Quantum free energy of an octic well at T = 1/4

With ħ and Boltzmann's constant 1, H = p²/2 + V on the whole line, and V = (1/8)x⁸ + x⁴ + (1/2)x². Bound F = −T ln Z, where Z = tr e^(−H/T).

Bounds are rounded outwards (lower ones down, upper ones up), and the gaps between them come from the printed numbers, unless stated otherwise.

Take a Gaussian state centred at 0 with variances 2/9 in x and 9/8 in p. By Wick, ⟨x⁸⟩ ≈ 0.2561, ⟨x⁴⟩ ≈ 0.14815 and ⟨x²⟩ ≈ 0.22222, so ⟨H⟩ ≈ 0.56250 + 0.03201 + 0.14815 + 0.11111 ≈ 0.8538. The variances' product is (n + ½)² = 1/4, and that Bose occupation n gives the entropy S = (n + 1)ln(n + 1) − n ln n = 0. Any state has ⟨H⟩ − TS ≥ F (Gibbs–Bogoliubov), so F ≤ 0.8538.

Oscillator states |n⟩ of frequency 9/4 have ⟨H⟩ ≈ 0.021338n⁴ + 0.042676n³ + 0.40299n² + 1.7289n + 0.85377, whose lowest values are 0.854, 3.050, 6.606, 12.548, 22.411. By Peierls's inequality their Boltzmann factors sum to at most Z, so all those with n ≤ 39 together give F ≤ 0.8538.

From below, V = (32/27)x² − 25/216 + P with P = ((1/8)x⁴ + (1/12)x² + 25/24)(x² − 1/3)² ≥ 0. Dropping P lowers every level, and leaves a harmonic well with floor −25/216 and ω² = 64/27. The floor plus T ln(2 sinh(ω/2T)), about −0.11574 + 0.76927, gives F ≥ 0.6535.

Golden–Thompson, tr e^(A+B) ≤ tr e^A e^B, puts F above its classical value: Z ≤ √(T/2π) ∫e^(−V/T). The first factor is 0.19947, and interval arithmetic puts the integral at most 0.9645, so F ≥ 0.4120. Keeping ω²x²/2 with the kinetic energy, for ω = 7/4, Mehler's kernel gives Z ≤ √(ω/(2π sinh(ω/T))) ∫exp((κx² − V)/T) with κ = ω²/2 − Tω tanh(ω/2T) ≈ 1.095. The first factor is 0.022538, and with κ unrounded the integral is at most 2.097, so F ≥ 0.7630.

Jensen's inequality for paths about their centroid (Feynman–Hibbs) smears V with variance 1/(12T) = 1/3 into (1/8)x⁸ + (7/6)x⁶ + (47/12)x⁴ + (40/9)x² + 143/216. The same formula then bounds Z from below, with an integral of at least 0.028798, so F ≤ 1.2899. Binding paths to their centroid with frequency ω = 9/4 (Feynman–Kleinert) cuts the variance to v = (T/ω²)(u coth u − 1) ≈ 0.172894, where u = ω/2T, and adds T ln(sinh u/u) − ω²v/2 ≈ 0.138. The potential is then about 0.1250x⁸ + 0.6051x⁶ + 1.785x⁴ + 1.809x² + 0.3259. Unrounded, it gives an integral of at least 0.1657, so F ≤ 0.8525.

Another split, picked for its gap in a larger basis, is V = 3x² − 11/8 + P with P = ((1/8)x⁴ + (1/4)x² + 11/8)(x² − 1)². Now keep P, and let Π project on the harmonic well's lowest states. The levels of ΠHΠ bound F from above. Replacing P by the smaller PΠ(ΠPΠ)⁻¹ΠP (Bazley–Fox) bounds it from below, and changes only finitely many harmonic levels, so the rest sum exactly. Gaps are relative to the estimated mean energy above V's minimum, Δ ≈ 0.834.
states | F ≥ | F ≤ | gap/Δ | time
2 | 0.826 | 0.863 | 4.4% | <0.01 s
4 | 0.828 | 0.852 | 2.9% | <0.01 s
6 | 0.8317 | 0.8342 | 0.30% | <0.01 s
8 | 0.83312 | 0.83392 | 0.096% | <0.01 s
12 | 0.833202 | 0.833273 | 0.0085% | <0.01 s
16 | 0.833245 | 0.833258 | 0.0016% | <0.01 s
24 | 0.8332476 | 0.8332495 | 0.00023% | <0.01 s
With 12 states the first levels lie in [0.8332, 0.8334], [2.8928, 2.8935], [5.622, 5.628], [8.87, 8.90], [12.59, 12.72]. With the first split, 12 states would leave an unrounded gap of 0.15% of Δ.

These are the bounds on F over a range of temperatures, with each simple method's parameters chosen anew.
T | harmonic: F ≥ | classical: F ≥ | Mehler: F ≥ | 24 states | Gaussian: F ≤ | Peierls: F ≤ | Hibbs: F ≤ | Kleinert: F ≤
1 | 0.423 | 0.495 | 0.658 | [0.705, 0.706] | 0.750 | 0.746 | 0.727 | 0.715
1/2 | 0.630 | 0.530 | 0.769 | [0.825, 0.826] | 0.849 | 0.850 | 0.903 | 0.841
1/4 | 0.653 | 0.412 | 0.763 | [0.833, 0.834] | 0.854 | 0.854 | 1.290 | 0.853
1/8 | 0.654 | 0.282 | 0.740 | [0.833, 0.834] | 0.854 | 0.854 | 4.751 | 0.854
1/16 | 0.654 | 0.180 | 0.718 | [0.833, 0.834] | 0.854 | 0.854 | 47.830 | 0.854